Bounds on the charge gap of quinazoline in the Pariser–Parr–Pople model

The molecule is C₈H₆N₂, with the SMILES c1ccc2ncncc2c1. Its 10 heavy atoms, numbered in that order, have one π orbital each, and the 11 bonds are 1–2–…–10, 1–10 and 4–9. The Hamiltonian is H = −t Σ hᵢⱼ + Σ εᵢnᵢ + U Σ nᵢ↑nᵢ↓ + Σ Vᵢⱼ(nᵢ − 1)(nⱼ − 1), where hᵢⱼ = Σσ (c†ᵢσ cⱼσ + h.c.) hops along a bond. Here t = 2.4 eV and U = 11.13 eV. The site energy εᵢ is −2 eV on nitrogens 5 and 7, and 0 elsewhere. The geometry is idealized as flat, with bonds of 1.4 Å and regular rings. The last sum has each pair of atoms once. At r Å apart, Vᵢⱼ is the Mataga–Nishimoto form U/(1 + Ur/14.4) rounded to 0.01 eV, which at the shortest distances gives 5.35 eV at 1.40 Å, 3.87 eV at 2.425 Å and 3.52 eV at 2.80 Å.

E(N) is the lowest energy of this finite lattice model with N π electrons and any spin. We bound Δ = E(11) + E(9) − 2E(10), the model's ionization energy less its electron affinity.

Bounds are rounded outwards (lower ones down, upper ones up). Differences and percentages come from the printed numbers.

The Hückel levels are −5.9969, −4.4162, −3.7816, −2.6847, −1.8941, 1.0156, 2.0684, 2.8674, 3.4859 and 5.3362 eV, so 10 free electrons close a shell below a gap of 2.9097 eV. Atom by atom, the frontier orbitals are (0.40, −0.15, −0.52, −0.26, 0.35, 0.24, −0.16, −0.23, −0.03, 0.47) at −1.8941 eV and (0.15, 0.32, −0.29, −0.20, 0.36, −0.26, −0.25, 0.58, 0.01, −0.39) at 1.0156 eV. The interaction alone is least for occupations such as 1111111110, 1111111111 and 2111111111, with 9, 10 and 11 electrons.

energy | N = 9 | N = 10 | N = 11 | second difference
free electrons | −35.6529 | −37.5470 | −36.5314 | 2.9097
least interaction energy | 0 | 0 | 11.13 | 11.13
best determinant found (upper bounds) | −23.868 | −22.299 | −13.799 | 6.931
Lanczos vector (upper bounds) | −25.865 | −24.590 | −15.735 | 7.580

The Lanczos vectors have spins 1/2, 0 and 1/2. To prove Δ > 0, lower bounds on E(9) and E(11) must add up to more than 2×(−24.590) = −49.180 eV. For each N we minimize ⟨H⟩ over moments for which ⟨A†B⟩ is a positive semidefinite matrix and ⟨A†(Σnᵢ − N)⟩ = 0, and verify the dual solution in interval arithmetic. For N = 9 and 11 every multiplet has a member with total Sᶻ = ½, so that is fixed too. Rung 0 draws A and B from 1, cᵢσ, nᵢ, nᵢ↑nᵢ↓, cᵢ↑cᵢ↓ and the spins Sᵢ, and each later rung adds a family, all together with adjoints, spin-rotated images and i ↔ j.

rung | added | most moments | seconds | E(9) ≥ | E(10) ≥ | E(11) ≥ | Δ ≥ | Δ ≤
0 | – | 615 | 1.3 | −36.171 | −36.840 | −26.049 | −13.040 | 32.080
1 | nᵢ↓cᵢ↑ on the 10 atoms | 885 | 2.8 | −29.787 | −27.937 | −19.562 | −0.169 | 14.274
2 | c†ᵢσ cⱼσ′ and cᵢσ cⱼσ′ on the 11 bonds | 2615 | 33 | −27.940 | −26.264 | −17.706 | 3.534 | 10.928
3 | Sᶻᵢcⱼ↑ + S⁻ᵢcⱼ↓ on the 11 bonds | 3647 | 48 | −27.359 | −25.584 | −17.142 | 4.679 | 9.568

Rung 2 is the first to prove Δ > 0. By the last, 10 electrons are favoured over both 9 and 11 for every chemical potential between −24.590 + 27.359 = 2.769 and −17.142 + 24.590 = 7.448 eV. From rung 2 on, the interaction provably widens the free gap of 2.9097 eV. The last brackets on the three energies are 1.494, 0.994 and 1.407 eV wide, which makes that on Δ 4.889 eV wide, or 64% of the trial states' |Δ|.

Rung 2 gives these bounds when it is told less about the sector.

rung 2 with | E(9) ≥ | E(10) ≥ | E(11) ≥ | Δ ≥ | Δ ≤
no condition on Sᶻ | −28.311 | −26.264 | −18.080 | 2.789 | 10.928
only ⟨Σnᵢ⟩ = N | −28.311 | −26.264 | −18.081 | 2.788 | 10.928

These are some of the last rung's uncertified moments, with the trial states' in brackets.

moment | N = 9 | N = 10 | N = 11
⟨n₁⟩ | 0.877 (0.877) | 0.994 (0.998) | 1.091 (1.070)
⟨n₂⟩ | 0.879 (0.903) | 0.986 (0.988) | 1.091 (1.078)
⟨n₃⟩ | 0.861 (0.818) | 0.990 (0.995) | 1.097 (1.109)
⟨n₄⟩ | 0.891 (0.912) | 0.942 (0.940) | 0.987 (0.957)
⟨n₅⟩ | 1.048 (1.055) | 1.159 (1.159) | 1.294 (1.362)
⟨n₆⟩ | 0.775 (0.762) | 0.880 (0.870) | 0.980 (0.936)
⟨n₇⟩ | 1.056 (1.097) | 1.156 (1.157) | 1.276 (1.304)
Σ⟨nᵢ↑nᵢ↓⟩ | 1.149 (1.341) | 1.626 (1.714) | 2.171 (2.354)